Relaxation rate of a birth–death process with cooperatively repressed production

A count n = 0, 1, 2, … rises by one at rate b(n) = 0.5n(n − 1) + 100/(n² + 1) (pairwise autocatalysis + cooperatively repressed production) and falls by one at rate d(n) = 0.2n(n − 1)(n − 2) + 0.5n(n + 3) (three-body loss + recombination with an excess partner). Bound the generator's gap Δ, with no cut-off on n.

Bounds are rounded outwards (lower ones down, upper ones up), and the constant B in Hardy's inequality is rounded up. Percentages come from the printed bounds.

For any observable f, the differences f(n+1) − f(n) decay under a tridiagonal matrix whose row n is −d(n), a(n) = b(n) + d(n+1), −b(n+1). Constants drop out, so its lowest level is Δ. A positive trial vector with successive ratios v(n) gives Chen's Barta-type bound Δ ≥ inf κ(n), κ = a(n) − d(n)/v(n−1) − b(n+1)v(n).
With v = 1, κ = (3n⁶ + 3n⁵ + 13n⁴ + 17n³ + 30n² + 1014n + 520)/[5(n² + 1)(n² + 2n + 2)], and runs 52, 32, 13.2, 826/85, 11.2, 15.1, …. Its least value is at n = 3, so Δ ≥ 826/85.

From π(n+1)/π(n) = b(n)/d(n+1), the equilibrium π runs 0.00038, 0.0189, 0.1887, 0.3886, 0.2687, 0.0998, 0.0271, 0.0062, …, with median 3. Hardy's inequality gives Δ ≥ 1/(4B), where B is the largest product of a tail's probability and the resistance Σ1/(πb) between it and the median. From the unrounded π, the largest on each side are 0.2080 × 0.2523 for n ≤ 2 and 0.4034 × 0.1979 for n ≥ 4. So Δ ≥ 1/(4 × 0.0799) ≥ 3.12.

To force κ ≥ x, take p(n) = b(n+1)v(n) from the pivots p(n) = a(n) − x − b(n)d(n)/p(n−1):
n | b | d | a | p at x = 12.4, rounded down | at 12.5, up
0 | 100 | 0 | 102 | 89.6 | 89.5
1 | 50 | 2 | 55 | 41.48 | 41.39
2 | 21 | 5 | 31.2 | 16.26 | 16.17
3 | 13 | 10.2 | 31.8 | 11.24 | 11.1
4 | 202/17 | 18.8 | 746/17 | 11.6 | 11.26
5 | 180/13 | 32 | 843/13 | 14.24 | 13
6 | 655/37 | 51 | 3504/37 | 18.9 | 12.76
7 | 23 | 77 | 134.2 | 28.09 | −17.09
8 | 384/13 | 111.2 | 11982/65 | 55 | –
9 | 1526/41 | 154.8 | 10095/41 | – | –
As p(8) ≥ b(9), continue with v = 1. Then κ(9 + j) − 12.4 ≥ (3j⁶ + 165j⁵ + 3731j⁴ + 44299j³ + 290256j² + 990494j + 1367748)/[5(j² + 18j + 82)(j² + 20j + 101)] ≥ 0, so Δ ≥ 12.4. The pivot −17.09 shows that a finite block has a level at or below 12.5, so Δ ≤ 12.5.

The same two tests, with x optimized:
pivots kept | tail v | Δ ≥ | Δ ≤ | width over the best upper bound | seconds
2 | 1 | 9.71 | 53.0 | 348% | 0.2
3 | 1 | 9.71 | 27.3 | 142% | 0.2
5 | 1 | 11.75 | 14.7 | 24% | 0.2
7 | 1 | 12.331 | 12.63 | 2.4% | 0.2
9 | 1 | 12.4185 | 12.434 | 0.12% | 0.2
10 | 1 | 12.4219 | 12.4247 | 0.023% | 0.2
12 | 1 | 12.4226 | 12.4228 | 0.0016% | 0.2

So 12.4226 ≤ Δ ≤ 12.4228, a width of 0.0016% of the upper bound. Hardy reaches 25% of that bound, and v = 1 reaches 78%. The test function n has ⟨b⟩/Var n ≈ 15.244/1.1966, about 1.03 times that bound (uncertified).